Ground-space overlaps and the gap of a qutrit chain with a matrix-product ground state

On an infinite chain with the states |0⟩, |1⟩, |2⟩, Ω has amplitudes ⋯A(s₁)A(s₂)⋯, where
A(0) = [[1,−2], [−1,−3]]
A(1) = [[1,0], [−2,1]]
A(2) = [[1,−2], [−2,2]]
In H = Σhᵢ, each h projects 2 adjacent sites on the kernel of their density matrix in Ω. Bound the bulk gap Δ.

All bounds are rounded outwards (lower ones down, upper ones up). Percentages come from the printed bounds.

The entries of A(s₁)A(s₂) give the 2-site states that occur in Ω:
(1,1): 3|00⟩ + 5|01⟩ + 5|02⟩ + |10⟩ + |11⟩ + |12⟩ + 3|20⟩ + 5|21⟩ + 5|22⟩
(1,2): 4|00⟩ − 2|01⟩ − 6|02⟩ − 2|10⟩ − 2|12⟩ + 4|20⟩ − 2|21⟩ − 6|22⟩
(2,1): 2|00⟩ + 5|01⟩ + 5|02⟩ − 3|10⟩ − 4|11⟩ − 4|12⟩ − 4|20⟩ − 6|21⟩ − 6|22⟩
(2,2): 11|00⟩ − 3|01⟩ − 4|02⟩ + |10⟩ + |11⟩ + 6|12⟩ − 2|20⟩ + 2|21⟩ + 8|22⟩
They span 4 of 9 dimensions. Products of length 2 span all 2×2 matrices and 3 sites have exactly 4 zero-energy states. So on any longer stretch those differ only by their end indices, and Ω is the infinite chain's only one.

Lower bounds. Let εₘ be the least nonzero level of m consecutive terms with open ends. Terms more than 1 apart commute, so their products are ≥ 0, and ‖h‖ ≤ 1. Squaring the block and adding its translates, as Knabe did, then gives Δ ≥ (mεₘ − 1)/(m − 1), which no length below makes positive. A semidefinite program also finds a γ for which H² − γH splits into positive m-term pieces and positive distant products, so Δ ≥ γ.
m | largest matrix | εₘ ≥ | unknowns in the program | γ | seconds
2 | 27 | 0.1293 | 15 | 0.109 | 0.02
3 | 81 | 0.1401 | 276 | 0.1306 | 0.1
4 | 243 | 0.1337 | 3003 | 0.1350 | 10
5 | 729 | 0.1353 | – | not run | 0.5

The transfer map E(X) = ΣA(s)XA(s)ᵀ is [[3,−4,−4,8], [−5,0,6,2], [−5,6,0,2], [9,−3,−3,14]] on X₁₁,X₁₂,X₂₁,X₂₂. From (x + 6)(x + 4)(x − 8)(x − 19) = 0 its top eigenvalue is λ = 19, with left eigenvector L = [[7,−4], [−4,8]] and right R = [[11,−1], [−1,21]]. The next in modulus is 8, so the correlation length is 1.16.

Inner products of n-site ground states are entries of Eⁿ:
E²: [[121,−60,−60,120], [−27,50,14,0], [−27,14,50,0], [183,−96,−96,256]]
E³: [[2043,−1204,−1204,2408], [−401,192,408,−88], [−401,408,192,−88], [3813,−2076,−2076,4664]]
E⁴: [[39841,−22620,−22620,45240], [−4995,4316,3020,−3240], [−4995,3020,4316,−3240], [74175,−41700,−41700,87496]]
They fix δ = ‖G_XY G_YZ − G_XYZ‖, where G projects on the zero-energy states of adjacent stretches X, Y, Z. Following Fannes, Nachtergaele and Werner, cover the chain by blocks XY of m terms, s = |X| = |Z| sites apart. Each is at least εₘ(1 − G), and those projectors add up to an operator with gap at least 1 − 2δ. Averaging over the s placements gives Δ ≥ (s/m)εₘ(1 − 2δ):
2+1+2 sites: δ ≤ 0.813, no bound
2+2+2 sites: δ ≤ 0.214, Δ ≥ (2/3)·0.1401·0.572 ≥ 0.0534
3+2+3 sites: δ ≤ 0.203, Δ ≥ (3/4)·0.1337·0.594 ≥ 0.0595
3+3+3 sites: δ ≤ 0.12, Δ ≥ (3/5)·0.1353·0.76 ≥ 0.0616
Nachtergaele's martingale method instead sorts an excitation by the leftmost site Z at which it leaves the ground space. If YZ has n sites and m terms, X is infinite and δ√n < 1, then Δ ≥ εₘ(1 − δ√n)²/m:
∞+2+1 sites: δ ≤ 0.186, δ√3 ≤ 0.323, Δ ≥ 0.1293·0.677²/2 ≥ 0.0296
∞+3+1 sites: δ ≤ 0.114, δ√4 ≤ 0.228, Δ ≥ 0.1401·0.772²/3 ≥ 0.0278
∞+4+1 sites: δ ≤ 0.0359, δ√5 ≤ 0.081, Δ ≥ 0.1337·0.919²/4 ≥ 0.0282
∞+5+1 sites: δ ≤ 0.0187, δ√6 ≤ 0.046, Δ ≥ 0.1353·0.954²/5 ≥ 0.0246

One site has density matrix [[1317,31,−187], [31,813,1199], [−187,1199,2677]]/4807. A single mode Σₓe^(ikx)(Oₓ − ⟨O⟩)Ω is orthogonal to Ω, so Δ is at most its energy f/S, where f and S are the Fourier sums over all x of ⟨O₀†HOₓ⟩ and of the connected Cₓ = ⟨O₀†Oₓ⟩. Cₓ and S come from unrounded values:
O | ⟨O⟩ | C₀, C₁, C₂ | f | k | S | Δ ≤
|0⟩⟨0| | 0.274 | 0.199, 0.0959, 0.0339 | 0.0953 + 0.0272 cos k | 0 | 0.512 | 0.240
|0⟩⟨1| | 31/4807 | 0.169, −0.00861, 0.00267 | 0.0955 + 0.0125 cos k | π | 0.195 | 0.426
|0⟩⟨2| | −17/437 | 0.555, −0.0257, 0.0333 | 0.287 + 0.0616 cos k | π | 0.689 | 0.328
|1⟩⟨0| | 31/4807 | 0.274, −0.00861, 0.00267 | 0.426 − 0.00142 cos k | π | 0.300 | 1.43
|1⟩⟨1| | 0.169 | 0.141, −0.00586, 0.00258 | 0.219 − 0.0189 cos k | 0 | 0.135 | 1.49
|1⟩⟨2| | 109/437 | 0.495, 0.0279, 0.00184 | 0.755 + 0.0431 cos k | 0 | 0.565 | 1.42
|2⟩⟨0| | −17/437 | 0.272, −0.0257, 0.0333 | 0.234 + 0.0309 cos k | π | 0.406 | 0.501
|2⟩⟨1| | 109/437 | 0.107, 0.0279, 0.00184 | 0.105 + 0.0511 cos k | 0 | 0.177 | 0.882
|2⟩⟨2| | 0.557 | 0.247, 0.0582, 0.0182 | 0.27068 + 0.037758 cos k | 0 | 0.42965 | 0.718
Optimizing a plane wave of one tensor that replaces the A's on 1, 2, 3, 4, 5 sites (8, 24, 72, 216, 648 parameters, 2 s) gives Δ ≤ 0.1378, 0.1370, 0.1368, 0.1368, 0.1368 at k = 0.

So 0.1350 ≤ Δ ≤ 0.1368, a width of 1.3% of the upper bound. Overlapping blocks reach 45% of the upper bound, and the martingale method 22%.